Sum-rule bounds on the Van Vleck susceptibility of H₂CPH₂⁺

H₂CPH₂⁺ has the twofold axis z pointing from C to P, and its two ends twisted by τ from the planar (yz) form. It has C–H = 1.10 Å, C–P = 1.64 Å, P–H′ = 1.40 Å, ∠HCP = 121°, ∠H′PC = 121° and τ = 0°. Ĥ is the Coulomb Hamiltonian of 8 electrons (16 more are frozen) in 8 orbitals: 2b₂² 7a₁² 3b₂² 2b₁² of Hartree–Fock (RHF) in aug-cc-pVDZ, and the 4 virtual combinations spanning their coupled response to a magnetic field along x. Its rounded integrals define a finite-basis problem, not the continuum one. Energies are in Eh, with totals counted from E(RHF) = −380.615 Eh. The Fock levels are 2b₂ −0.877 (35% on C), 7a₁ −0.827 (43% on C), 3b₂ −0.797 (38% on H′), 2b₁ −0.625 (60% on P), v₁ −0.007, v₂ 0.192, v₃ 0.211 and v₄ 0.487. Percentages are uncertified weights of orbitals on sets of like atoms and, below, of vectors in excitations i → a of the RHF determinant (only the largest are listed).

ψ is the lowest of 480 ¹A₁ states (in C₂v). An excited state n, at ω above it, has strength s = |⟨n|L_x|ψ⟩|², with the electrons' angular momentum taken about the centre of nuclear charge. Bound ξ_xx = ½Σs/ω in atomic units, from the sums m_k = Σsωᵏ, which are expectation values in ψ, and a sharp floor under ω. Bounds are rounded outwards. Widths are taken from the printed bounds; other table entries, intermediate steps and diagnostics use unrounded values.

L_x takes ψ into 444 excited ¹B₂ states, as 37% 2b₂ → v₃, 34% 3b₂ → v₁ and 14% 3b₂ → v₃. The lowest (91% 3b₂ → v₁) has ω ≥ Δ = 0.525. Both ψ and Δ come from an untimed diagonalization, and are then verified. The sums are m₀ = 16.6453, m₁ = 11.2445, m₂ = 7.98360 and m₃ = 5.95173. Putting every ω at Δ gives Unsöld's ξ_xx ≤ ½m₀/Δ = 8.3227/0.525 ≈ 15.9. The mean is a₁ = m₁/m₀ = 0.67553, so by convexity ξ_xx ≥ 8.3227/0.67553 ≈ 12.32. With the variance b₁² = m₂/m₀ − a₁² ≈ 0.02328, the worst case is a 2×2 matrix with elements a₁, b₁ and a* that has one level at Δ. That needs a* = 0.525 + 0.02328/(0.67553 − 0.525) ≈ 0.6797, so ξ_xx ≤ 8.3227/(0.67553 − 0.02328/0.6797) ≈ 12.98. From m₃ the true element is a₂ ≈ 0.7655, and 8.3227/(0.67553 − 0.02328/0.7655) > 12.900 is a lower bound again. In general the sums through m_2k fix k Lanczos steps, and ξ_xx = ½m₀/(a₁ − b₁²/(a₂ − b₂²/…)). As the derivatives of 1/ω alternate in sign, this is too low when cut off after a_k (Gauss), and too high when closed by the a* that puts a pole at Δ (Radau):
k | a_k | b_k | a* | ξ_xx ≥ | ≤ | width/middle
1 | 0.6755 | 0.1526 | 0.6797 | 12.32 | 12.98 | 5.2%
2 | 0.7655 | 0.2690 | 1.368 | 12.900 | 12.947 | 0.36%
3 | 1.651 | 0.4394 | 1.206 | 12.9380 | 12.9423 | 0.033%
4 | 1.806 | 0.7051 | 1.353 | 12.9407 | 12.9416 | 0.0070%

The 4 steps take 2 ms. At k = 2, Gauss puts the rounded strengths 10.68 at 0.561 and 5.97 at 0.880, and Radau 8.03 at 0.525, 8.53 at 0.810 and 0.08 at 1.474. The uncertified spectrum's main lines are 7.79 at 0.525 (91% 3b₂ → v₁), 2.11 at 0.717 (45% 3b₂ → v₃) and 4.58 at 0.861 (64% 2b₁ → v₄). Radau's pole at Δ gives 59% of its bound, and the real level 57% of ξ_xx. The upper side has 11% of the unrounded slack.

For comparison, coupled Hartree–Fock with all electrons and all of aug-cc-pVDZ gives ξ_xx = 15.9 (uncertified).